12 repelling beads joined by 24 springs into a circulant graph

Classical beads a to l move in three dimensions. Each of the springs ab, ae, ah, ak, bc, bj, bl, cd, cf, ch, de, dk, dl, ef, ei, fg, fj, gh, gk, gl, hi, ij, il, jk has the energy r²/2, and each of the 66 pairs of beads adds 1/r², r being their distance. Springs can cross. Enclose the lowest energy E₀.

Bounds are rounded outwards (lower ones down, upper ones up), the best c down, and energies in other dimensions up. Unless stated otherwise, gaps come from the printed bounds, and shares of the gap are rounded so that they add up.

For any w > 0, 1/r² ≥ m(w) − wr²/2 with m = √(2w), and equality at w = 2/r⁴. Giving each pair a weight w leaves Σ m(w) plus a quadratic form in the positions, with the matrix Ω = L − L(w), where L is the springs' graph Laplacian and L(w) that of the weights. So Ω ⪰ 0 proves E₀ ≥ Σ m(w).

Equal weights. The degrees are 4, 4, 4, 4, 4, 4, 4, 4, 4, 4, 4, 4, and det(λ − L) = λ(λ − 3)⁶(λ − 4)(λ − 6)²(λ − 7)². Its lowest nonzero root, 3, must cover the eigenvalue 12w of L(w), so w = 0.25 and E₀ ≥ 46.66.

Paths. There are 24, 42 pairs at graph distances D = 1, 2. Try w = c/D⁴. By Cauchy–Schwarz a pair's r² is at most D times the sum of r² along a shortest path, so it loads each spring there by c/D³, shared equally among such paths. The loads, divided by c, are
ab ae bl cd ch dk ef fg gl hi ij jk: 1 + 4/8 = 1.5
ah ak bc bj cf de dl ei fj gh gk il: 1 + 3/8 = 1.375
Loads up to 1 keep Ω ⪰ 0, so c ≈ 0.6667. The unrounded c gives m ≈ 1.1547, 0.2887 and E₀ ≥ 39.83. Testing Ω directly allows c = 0.8421, for 44.77.

Free weights. E is convex in the Gram matrix of the beads, so its minimum in 11 dimensions is easy to find, and its unrounded distances give the best w, here rounded down.
pairs | D | r | w | m | r in 3D
ab ae bl cd ch dk ef fg gl hi ij jk | 1 | 1.449 | 0.453 | 0.95184 | 1.22–2.11
ah ak bc bj cf de dl ei fj gh gk il | 1 | 1.392 | 0.532 | 1.03150 | 1.22–1.72
ac ad ai aj bd bh bi bk ce cg cl df dg eh ej ek fh fi fk gi gj hl jl kl | 2 | 1.752 | 0.212 | 0.65115 | 1.22–2.43
af al be bg ci ck dh dj eg fl hj ik | 2 | 2.010 | 0.122 | 0.49396 | 2.11
ag bf cj di el hk | 2 | 1.969 | 0.133 | 0.51575 | 1.72–2.43
Ω has the diagonal 0.805, 0.805, 0.805, 0.805, 0.805, 0.805, 0.805, 0.805, 0.805, 0.805, 0.805, 0.805, and exact elimination finds only the positive pivots 0.805, 0.433, 0.507, 0.233, 0.233, 0.008, 0.01, 0.005, 0.007, 0.004, 0.003. So E₀ ≥ 48.44. Weights of 14 digits (0.01 s) give 48.47, and with the best of 150 descents in 3D,
48.47 ≤ E₀ ≤ 53.33.

Relative to the upper bound, the gap is 13% with equal weights, 25% with paths, 16% with the best c and 9.1% with free weights. The relaxed optimum spans 6 dimensions (numerically), with Σx² = 2.91, 2.91, 2.91, 2.91, 2.26, 2.26 along its principal axes. The trial has Σx² = 5.93, 5.93, 5.93. Of the gap, from unrounded values, under 0.1% is the quadratic form Ω, and the tangents lose over 99.9%, led by the rows of ac (49.3%), ab (32.7%) and ah (14.0%). The best energies found in 1D (114.63) and in 2D (62.51) obey the same bound.